Barta's bound for the Heisenberg model on a ring of 14

For 14 spins 1/2, H = Σ Sᵢ·Sⱼ over 14 bonds: 1–2, 1–14, 2–3, 3–4, 4–5, 5–6, 6–7, 7–8, 8–9, 9–10, 10–11, 11–12, 12–13, 13–14. Bound the lowest energy E with total Sᶻ = 0, and the step from E to the lowest energy with Sᶻ = 1.

Bounds are rounded outwards (lower ones down, upper ones up) unless marked “about”. Errors and the step's range come from the printed bounds.

Rotating the sublattice {1,3,5,7,9,11,13} by π about z (Marshall) makes every exchange element −1/2, so E ≥ min Hψ/ψ for any ψ > 0 on the 3432 configurations with 7 spins down. By Lieb–Mattis the ground state has spin (7 − 7)/2 = 0, so E is its energy. If a counts antiparallel bonds, ψ = 1 has Hψ/ψ = 3.5 − a. As a is at most 14 and averages 14×2×7×7/(14×13) = 98/13, −10.5 ≤ E ≤ −4.038.

Take ψ = tᵃ with t = 1.44. Exchanging an antiparallel bond's spins adds −½t^(the change in a) to the diagonal energy. The worst configuration at each a:
a | configurations | down spins of the worst | Hψ/ψ
14 | 2 | {1,3,5,7,9,11,13} | −3.5 − ½(14t⁻²) ≥ −6.876
12 | 84 | {1,2,4,6,8,10,12} | −2.5 − ½(t² + 2 + 9t⁻²) ≥ −6.707
10 | 630 | {1,2,5,6,8,10,12} | −1.5 − ½(3t² + 2 + 5t⁻²) ≥ −6.817
8 | 1400 | {1,2,5,6,9,10,12} | −0.5 − ½(5t² + 2 + t⁻²) ≥ −6.926
6 | 1050 | {1,2,3,6,7,10,11} | 0.5 − ½(6t²) ≥ −5.721
4 | 252 | {1…5,8,9} | 1.5 − ½(4t²) ≥ −2.648
2 | 14 | {1…7} | 2.5 − ½(2t²) ≥ 0.426
So E ≥ −6.926. Raising t worsens the row a = 8, and lowering it a = 14. Numerically, those values of a hold 7.2% and 11% of the true state's weight.

For comparison, H is the sum of the stars of 2 bonds around {1,3,5,7,9,11,13}, with the minima −(2 + 2)/4, so E ≥ −7×1 = −7.

The eigenvector certifies −6.26355 ≤ E ≤ −6.26354. Barta's and Rayleigh's bounds, each optimized, with parameters counted after symmetry and errors relative to that upper end:
  tᵃ (1 parameter): −6.896 (10%) and −6.032 (3.7%)
  + pairs at distance 2 (2 parameters): −6.861 (9.5%) and −6.154 (1.7%)
  + all pairs (6 parameters): −6.355 (1.5%) and −6.2612 (0.037%)
Rayleigh's best t is about 1.737, and at its unrounded value Barta's bound is about −9.2.

With 6 spins down, such functions give [−6.029, −5.9551]. So by them alone the singlet–triplet gap lies between −6.029 + 6.2612 = 0.2322 and −5.9551 + 6.355 = 0.3999. That sector's eigenvector certifies [−5.95645, −5.95644], and the two eigenvectors narrow the difference to [0.30709, 0.30711].